Weighted clusters for the transverse-field Ising ferromagnet on the hyperkagome lattice, h = 2

Spins 1/2 with Pauli matrices X, Y, Z sit on the infinite hyperkagome lattice (corner-sharing triangles in three dimensions). Its 3D cell has six sites (A1 to A6), and A4(0,1,0) is A4 shifted by (0,1,0) cells. Each cell's twelve bonds are equivalent, with J = −1: A1–A2, A1–A3, A1–A4, A1–A5, A2–A4(0,1,0), A2–A5, A2–A6(1,1,0), A3–A4, A3–A5(0,0,1), A3–A6, A4–A6(1,0,0), A5–A6(0,0,−1).
H = Σ J ZᵢZⱼ − h Σ Xᵢ counts each bond once, with h = 2. Bound the ground-state energy per site, e.

Bounds are rounded outwards (lower ones down, upper ones up). Gaps and percentages come from the printed numbers.

Let z be the mean of ⟨ZZ⟩ over the bonds and x that of ⟨X⟩ over the sites. Then e = −2z − 2x. A site's X term anticommutes with its half of its bonds, of norm 2. Their squares add, so e ≥ −√(2² + 2²) ≥ −2.8285.

Any state bounds e from above. These repeat a unit along the given cell vectors, perhaps with commuting or disjoint gates on top, so that interval arithmetic can evaluate them on the infinite lattice.
optimized unit | repeated by | e ≤
six unentangled spins | (1,0,0) (0,1,0) (0,0,1) | −2.5 + 10⁻⁶
six spins with 12 commuting gates exp(−iθSᶻSᶻ), one a bond, in local axes | (1,0,0) (0,1,0) (0,0,1) | −2.5110
one 13-site and one 11-site cluster | (1,2,1) (1,0,1) (1,0,−1) | −2.5079
one 13-site and one 11-site cluster joined by four 4-site and one 3-site gate | (1,2,1) (1,0,1) (1,0,−1) | −2.5122

For Anderson's cluster bound, spread one cell's total couplings, −12 for z and −12 for x, over the matching terms in a cluster, to make an operator W. Averaged over its symmetry copies, ⟨W⟩ = 6e in the ground state, so e ≥ λ/6 for its lowest eigenvalue λ. The weights can be tuned, and other terms added with weights that cancel over equivalent places, since neither changes that average. These are six of 46 clusters tried with tuned weights, each the best trade-off of bound and simplicity in its size range, except III, picked as a weaker contrast:
I, A1 with its four neighbours: A1, A2, A3, A4, A5
II, a triangle with four of its six neighbours: A1, A2, A5, A3, A3(0,0,−1), A4, A6(0,0,−1)
III, a bond with three of its five neighbours and two further sites: A1, A2, A5, A4, A4(0,1,0), A1(0,1,0), A2(0,−1,0)
IV, a triangle with its six neighbours: A1, A2, A5, A3, A4, A3(0,0,−1), A4(0,1,0), A6(0,0,−1), A6(1,1,0)
V, a triangle with its six neighbours and two further sites: A1, A2, A5, A3, A3(0,0,−1), A4, A6(0,0,−1), A4(0,1,0), A6(1,1,0), A3(0,1,0), A3(1,1,0)
VI, A1 with its four neighbours and eight further sites: A1, A2, A3, A4, A5, A6, A6(1,0,0), A6(0,0,−1), A6(1,1,0), A2(0,−1,0), A3(0,0,−1), A4(0,1,0), A5(0,0,1)

The table has certified lower bounds on e, with the number of free weights in brackets. The gap is from a row's best bound to the best trial state's energy, relative to that energy's magnitude, 2.5122.
cluster | sites | bonds | equal weights | tuned weights | added pair terms | added three-site terms | gap | seconds
I | 5 | 6 | −2.6057 | −2.5592 (2) | −2.5590 (4) | −2.5590 (6) | 1.9% | 0.1
II | 7 | 9 | −2.5862 | −2.5337 (7) | −2.5273 (21) | −2.5249 (69) | 0.51% | 1
III | 7 | 7 | −2.6302 | −2.5476 (6) | −2.5384 (18) | −2.5380 (54) | 1.0% | 0.8
IV | 9 | 12 | −2.5804 | −2.5228 (3) | −2.5207 (7) | −2.5205 (23) | 0.33% | 0.7
V | 11 | 14 | −2.6054 | −2.5194 (12) | −2.5165 (65) | not run | 0.17% | 27
VI | 13 | 18 | −2.5754 | −2.5169 (7) | −2.5144 (39) | not run | 0.088% | 28
On VI, tuned weights close 93% of the gap from −2.5754 and added pair terms 4.0%.

Number the sites of IV from 1 to 9. Each row's terms share its weight evenly.
for | terms | equal weight | mean in a ground state of that W | tuned weight
z | 1–2, 1–3, 2–3 | −3 | 0.772 | −5.7
z | 1–4, 1–5, 2–7, 2–9, 3–6, 3–8 | −6 | 0.669 | −6.2
z | 4–5, 6–8, 7–9 | −3 | 0.607 | −0.1
x | 1, 2, 3 | −4 | 0.465 | −9.1
x | 4, 5, 6, 7, 8, 9 | −8 | 0.684 | −2.9
Equal weights let x be 0.465 on site 1 but 0.684 on the equivalent site 4. Tuning gives these two terms the weights −3.0 and −0.48, and both means become 0.558 in a mixture of the tuned W's lowest states. With these rounded weights, interval Cholesky factorization proves W ≥ −15.1370, so e ≥ −2.5229. The table's −2.5228 comes from a separate certificate, with the weights tuned to seven decimals.

That optimum still tells apart operators that the lattice makes equivalent. Added terms equalize the set below, the best of up to four tried, using two of the four further free weights.
added terms | mean beforehand | weight
Y₁Y₂, Y₁Y₃, Y₂Y₃ | −0.085 | −0.2
Y₁Y₄, Y₁Y₅, Y₂Y₇, Y₂Y₉, Y₃Y₈, Y₃Y₆ | −0.079 | −0.6
Y₄Y₅, Y₆Y₈, Y₇Y₉ | −0.059 | 0.8
The five earlier weights are now −6.4, −8, 2.4, −10.7, −1.3. With this rounding, W ≥ −15.1239, so e ≥ −2.5207, a gain of 0.0022.

The best lower bound is the table's entry for VI with added pair terms, whose certificate isn't printed. So −2.5144 ≤ e ≤ −2.5122, which is 0.0122 to 0.0144 below the unentangled state's −2.5. Quantum Monte Carlo on 1296 sites at temperature 1/10 gives an uncertified −2.5125 ± 0.0005.
uncertified mean | optimum of cluster VI | best trial state | difference × coefficient in e
z | 0.7207 | 0.7297 | −0.0180
x | 0.5365 | 0.5264 | 0.0202
The last column adds up to 0.0022, which is cluster VI's gap.

Retuning cluster V, without added terms, at other values of h gives these bounds, beside its uncertified means:
h | e ≥ | z | x
0.5 | −2.0314 | 0.98 | 0.13
1 | −2.1259 | 0.94 | 0.25
1.5 | −2.2862 | 0.85 | 0.39
2.5 | −2.8407 | 0.50 | 0.73
3 | −3.2432 | 0.33 | 0.86
4 | −4.1565 | 0.19 | 0.95
Used as a trial state at another h, the original ground state has energy e + (−x)(h − 2), which can't be below that row's bound. Since e ≤ −2.5122, h = 2.5 gives x ≤ (−2.8407 + 2.5122)/(−0.5) ≤ 0.657 and h = 1.5 gives x ≥ (−2.2862 + 2.5122)/0.5 ≥ 0.452.